The binding threshold of a well with an algebraic tail in five dimensions

(a) A particle in five dimensions has H = −∇² + V with V = gP and P = 1/(1 + r²) − (5/2)/(1 + r²)² (ħ²/2m = 1). Enclose the coupling g* > 0 above which it has a negative level with angular momentum ℓ = 3.
(b) As in (a), with P = 1/(1 + r²) − 4/(1 + r²)².
(c) As in (a), with P = 1/(1 + r²) − 5/(1 + r²)².

Bounds are rounded outwards (lower ones down, upper ones up). Gaps and percentages come from the rounded numbers as printed.

(a) Writing ψ = r³Yf(r), with Y a spherical harmonic, makes f a radial function in 11 dimensions, with ∇²f = f″ + 10f′/r and weight r¹⁰. Put y = 1/(1 + r²) ∈ (0, 1], so that y′ = −2ry², r² = 1/y − 1 and P = y − 5y²/2. For real W(r), integrating ‖f′ + Wf‖² by parts gives H = A†A + U, with A = d/dr + W and U = V + div W − W², where div W = W′ + 10W/r. As A†A ≥ 0, H ≥ inf U, and a number lies under U if the difference can be written with no negative term. If U ≥ 0 at some g, nothing binds there or at any smaller g.

At g = 116, W = 16ry has
  div W = 144y + 32y² and W² = 256y − 256y²
  U = 4y − 2y² = y(4 − 2y) ≥ 0
so g* ≥ 116.

Take f = φ = y⁸. Averaging over the normalized φ², ⟨yⁿ⁺¹⟩/⟨yⁿ⟩ = (2n + 21)/(2(n + 16)), so ⟨y⟩ = 21/32 and ⟨y²⟩ = 483/1088. Then
  kinetic = ⟨256y − 256y²⟩ = 168 − 1932/17 = 924/17
  potential/g = ⟨y − 5y²/2⟩ = 21/32 − 2415/2176 = −987/2176
so it binds once g > (924/17)/(987/2176) = 5632/47, and g* ≤ 5632/47 < 119.83.

So 116.00 ≤ g* ≤ 119.83, a gap of 3.2% of g* itself. Numerically (uncertified) g* ≈ 119.778. On the same scale the lower bound misses it by 3.2%, and the upper by 0.043%.

(b) Put y = 1/(1 + r²) ∈ (0, 1], so that y′ = −2ry², r² = 1/y − 1 and P = y − 4y².

At g = 45, W = 25ry/2 has
  div W = 225y/2 + 25y² and W² = 625y/4 − 625y²/4
  U = 5y/4 + 5y²/4 ≥ 0
so g* ≥ 45.

Take f = φ = y^(19/3). Averaging over the normalized φ², ⟨yⁿ⁺¹⟩/⟨yⁿ⟩ = (6n + 43)/(2(3n + 38)), so ⟨y⟩ = 43/76 and ⟨y²⟩ = 2107/6232. Then
  kinetic = ⟨1444y/9 − 1444y²/9⟩ = 817/9 − 40033/738 = 8987/246
  potential/g = ⟨y − 4y²⟩ = 43/76 − 2107/1558 = −129/164
so it binds once g > (8987/246)/(129/164) = 418/9, and g* ≤ 418/9 < 46.45.

So 45.00 ≤ g* ≤ 46.45, a gap of 3.1% of g* itself. Numerically (uncertified) g* ≈ 46.444. On the same scale the lower bound misses it by 3.1%, and the upper by 0.013%.

(c) Put y = 1/(1 + r²) ∈ (0, 1], so that y′ = −2ry², r² = 1/y − 1 and P = y − 5y².

At g = 31, W = 23ry/2 has
  div W = 207y/2 + 23y² and W² = 529y/4 − 529y²/4
  U = 9y/4 + y²/4 ≥ 0
so g* ≥ 31.

Take f = φ = y⁶. Averaging over the normalized φ², ⟨yⁿ⁺¹⟩/⟨yⁿ⟩ = (2n + 13)/(2(n + 12)), so ⟨y⟩ = 13/24 and ⟨y²⟩ = 5/16. Then
  kinetic = ⟨144y − 144y²⟩ = 78 − 45 = 33
  potential/g = ⟨y − 5y²⟩ = 13/24 − 25/16 = −49/48
so it binds once g > 33/(49/48) = 1584/49, and g* ≤ 1584/49 < 32.33.

So 31.00 ≤ g* ≤ 32.33, a gap of 4.1% of g* itself. Numerically (uncertified) g* ≈ 32.313. On the same scale the lower bound misses it by 4.1%, and the upper by 0.053%.